NH₂⁸⁺ as an isosceles triangle with an apex of 90°: a two-sided bound from Temple's inequality, with the next level bounded by Sturmians

An electron moves around these fixed nuclei, with positions (x, y, z) in bohr:
  1: charge 7 at (−0.001, 0, 0)
  2: charge 1 at (0.098, 0.099, 0)
  3: charge 1 at (0.098, −0.099, 0)
E is the ground-state energy. In atomic units, without the constant repulsion between the nuclei, H = −∇²/2 + V, where V is the sum over the nuclei of −(charge)/(distance from the nucleus). Write Δ for ∇².
A variational calculation with many Gaussians gives E ≈ −35.365 (computed). It guides the search, but the proof does not rely on it. The task is to bound E from both sides, without a basis set. Proved bounds are rounded outwards at each step, and the window comes from the printed bounds.

Let E₁ be the next level among states that are even in y and z, as the lowest one is. On these states (H − E)(H − E₁) ≥ 0, as no level lies between. For a trial state with mean ⟨H⟩ < E₁ and variance σ² = ⟨H²⟩ − ⟨H⟩², that gives
  ⟨H⟩ − σ²/(E₁ − ⟨H⟩) ≤ E ≤ ⟨H⟩ (Temple's inequality).
E₁ may be replaced by a proved lower bound that is still above ⟨H⟩, but not by a variational estimate, which is too high. So first bound E₁ from below.

Let T = (k² − ∇²)/2. By the Birman–Schwinger principle, H has as many levels below −k²/2 as −kT⁻¹V has eigenvalues above k. For one nucleus of charge Z, that operator's eigenvalues are Z/n, and its eigenfunctions are the Sturmians of shell n, which are hydrogen-like orbitals that all have the exponent k. Keep the shells n ≤ N on each nucleus, and raise its other eigenvalues to Z/(N + 1). In the inner product ⟨f|T|g⟩, that gives
  −kT⁻¹V ≤ C + F,
where the number C is the sum of Z/(N + 1) over the nuclei, and F is the sum of Z(1/n − 1/(N + 1)) times the projection on each shell that is kept. F has finite rank, so its eigenvalues are those of a small matrix of the Sturmians' overlaps. These are polynomials times exponentials, such as (1 + kR) exp(−kR) for two 1s Sturmians a distance R apart. If C plus F's second largest eigenvalue on these states is at most k, then E₁ ≥ −k²/2. Each step tries one more shell on each group of nuclei, up to N = 3, and keeps the best if it gains enough. Here are the smallest such k, rounded up, as shells are added, where N is listed for the groups of nuclei {1} and {2, 3}:
  N | size of the matrix | C | k | F's two largest eigenvalues | −k²/2, rounded down
  1, 1 | 2 | 4.500 | 4.62 | 4.269, 0.115 | −11
One more step, not shown, raises the bound by less than 5% of its distance from the computed E, so it is not kept. At k = 4.62, the condition was verified in interval arithmetic, which proves E₁ ≥ −11.

Terms that are alike share a coefficient, and are written as sums:
  Σ is over all the nuclei
  Σ_A is over nucleus 1
  Σ_B is over nuclei 2 and 3
  Σ_K is over the pairs (1, 2) and (1, 3), 0.14 apart
  Σ_L is over the pair (2, 3), 0.20 apart
Inside a sum, a is the electron's distance from the first nucleus and b from the second. So |∇a| = 1 and Δa = 2/a, and c = ∇a·∇b is the cosine of the angle between the directions to the two nuclei. Also r² = x² + y² + z².

Now take ψ = P, with P a combination of Slater-like functions, so that Hψ = VP − ΔP/2. The variance is the mean square of Hψ/ψ − ⟨H⟩, the deviation of the local energy. The tables of regions show where that is large, but do not steer the search. Each round scans a fixed list of functions, with exponents and constants sized from the variational calculation, skipping any that are nearly combinations of those in use. Of the candidates that do not raise ⟨H⟩ too far, it keeps the one that gives the least σ². The others shown are sampled afterwards, favouring a low σ² or ⟨H⟩ but leaving out near-ties with the one kept. These rounds are only computed, and the last state is then treated rigorously.

Using the computed E, draw an exponent at random near 0.9√(−2E), and round it. Start with equal orbitals on all the nuclei, P = Σ(exp(−7.6a)).
Then ⟨H⟩ ≈ −32.1 and σ² ≈ 660. Temple's correction is about 660/21 ≈ 31.

Round 1. The variance comes from these regions:
  region | probability | share of σ² | mean deviation there
  within 0.05 of nucleus 1 | 2% | 24% | −80
  within 0.05 of nucleus 2 or 3 | 3% | 55% | 70
  in between | 83% | 21% | −1
  over 0.3 from every nucleus | 12% | under 0.5% | 0.6
Some of the candidates have these Laplacians:
  f = Σ_A(exp(−7.6a)), Δf = Σ_A((57.76 − 15.2/a) exp(−7.6a)).
  f = Σ_K(exp(−6.08a − 1.52b)), Δf = Σ_K((−12.16/a − 3.04/b + 2.3104(17 + 8c)) exp(−6.08a − 1.52b)).
  f = Σ_B(exp(−7.6a)/(0.5 + a)), Δf = Σ_B((−15.2/(a(0.5 + a)) + 57.76/(0.5 + a) − 2/(a(0.5 + a)²) + 15.2/(0.5 + a)² + 2/(0.5 + a)³) exp(−7.6a)).
  f = Σ_K(a exp(−7.6b)), Δf = Σ_K((2/a − 15.2a/b + 57.76a − 15.2c) exp(−7.6b)).
  f = x² exp(−7.6√(0.1 + r²))/(0.1 + r²), Δf = (2/(0.1 + r²) − 53.2x²/((0.1 + r²)√(0.1 + r²)) − 14x²/(0.1 + r²)² + 57.76r²x²/(0.1 + r²)² + 38r²x²/((0.1 + r²)²√(0.1 + r²)) + 8r²x²/(0.1 + r²)³) exp(−7.6√(0.1 + r²)).
  f = Σ_L((a − b) exp(−7.6a) + (b − a) exp(−7.6b)), Δf = Σ_L((2/a − 15.2(a − b)/a − 2/b + 15.2(c − 1) + 57.76(a − b)) exp(−7.6a) + (−2/a + 2/b − 15.2(b − a)/b + 15.2(c − 1) + 57.76(b − a)) exp(−7.6b)).
With the coefficients that minimize σ² for each of the 90 candidates, the results include:
  function | its coefficient | ⟨H⟩ | σ²
  Σ_A(exp(−7.6a)) | 13 | −35.23 | 8.60
  Σ_K(exp(−6.08a − 1.52b)) | −24 | −35.21 | 26.5
  Σ_B(exp(−7.6a)/(0.5 + a)) | −0.40 | −34.01 | 91.3
  Σ_K(a exp(−7.6b)) | −2.0 | −33.23 | 614
  x² exp(−7.6√(0.1 + r²))/(0.1 + r²) | 19 | −28.92 | 595
  Σ_L((a − b) exp(−7.6a) + (b − a) exp(−7.6b)) | 2.9 | −33.29 | 260
Keep Σ_A(exp(−7.6a)). Rounded, P = Σ(exp(−7.6a)) + 13 Σ_A(exp(−7.6a)).
Then ⟨H⟩ ≈ −35.23 and σ² ≈ 8.6. Temple's correction is about 8.6/24 ≈ 0.36.

Round 2. The variance comes from these regions:
  region | probability | share of σ² | mean deviation there
  within 0.05 of nucleus 1 | 4% | 12% | within ±0.5
  within 0.05 of nucleus 2 or 3 | 2% | 8% | −2
  in between | 83% | 65% | −0.4
  over 0.3 from every nucleus | 11% | 15% | 3.3
Some of the candidates have these Laplacians:
  f = Σ_K(exp(−5a − 5b)), Δf = Σ_K((−10/a − 10/b + 50 + 50c) exp(−5a − 5b)).
  f = Σ_K(b exp(−7.6a)), Δf = Σ_K((2/b − 15.2b/a + 57.76b − 15.2c) exp(−7.6a)).
  f = Σ_A(a² exp(−10a)), Δf = Σ_A((6 − 60a + 100a²) exp(−10a)).
  f = Σ_K((b − a) exp(−7.6b)), Δf = Σ_K((−2/a + 2/b − 15.2(b − a)/b + 15.2(c − 1) + 57.76(b − a)) exp(−7.6b)).
With the coefficients that minimize σ² for each of the 89 candidates, the results include:
  function | its coefficient | ⟨H⟩ | σ²
  Σ_L(exp(−7.6b)/(0.5 + a) + exp(−7.6a)/(0.5 + b)) | −1.2 | −35.318 | 4.49
  Σ_K(exp(−5a − 5b)) | 22 | −35.344 | 1.63
  Σ_K(b exp(−7.6a)) | −3.8 | −35.355 | 4.02
  Σ_A(a² exp(−10a)) | −27 | −35.329 | 6.06
  Σ_K((b − a) exp(−7.6b)) | 2.0 | −35.240 | 5.60
Keep Σ_K(exp(−5a − 5b)). Rounded, P = Σ(exp(−7.6a)) + 100 Σ_A(exp(−7.6a)) + 22 Σ_K(exp(−5a − 5b)).
Then ⟨H⟩ ≈ −35.346 and σ² ≈ 1.7. Temple's correction is about 1.7/24 ≈ 0.071.
One more round finds a smaller σ², but it is below the search's preset floor on σ², so that state is not kept, and the search stops.

For the last state kept, integration with interval arithmetic on boxes, with separate bounds at the nuclei and far away, gives −35.3515 ≤ ⟨H⟩ ≤ −35.3410 and σ² ≤ 1.69. Temple's correction is at most 1.69/24.3 ≤ 0.0696, which proves −35.4211 ≤ E ≤ −35.3410, a window of 0.080.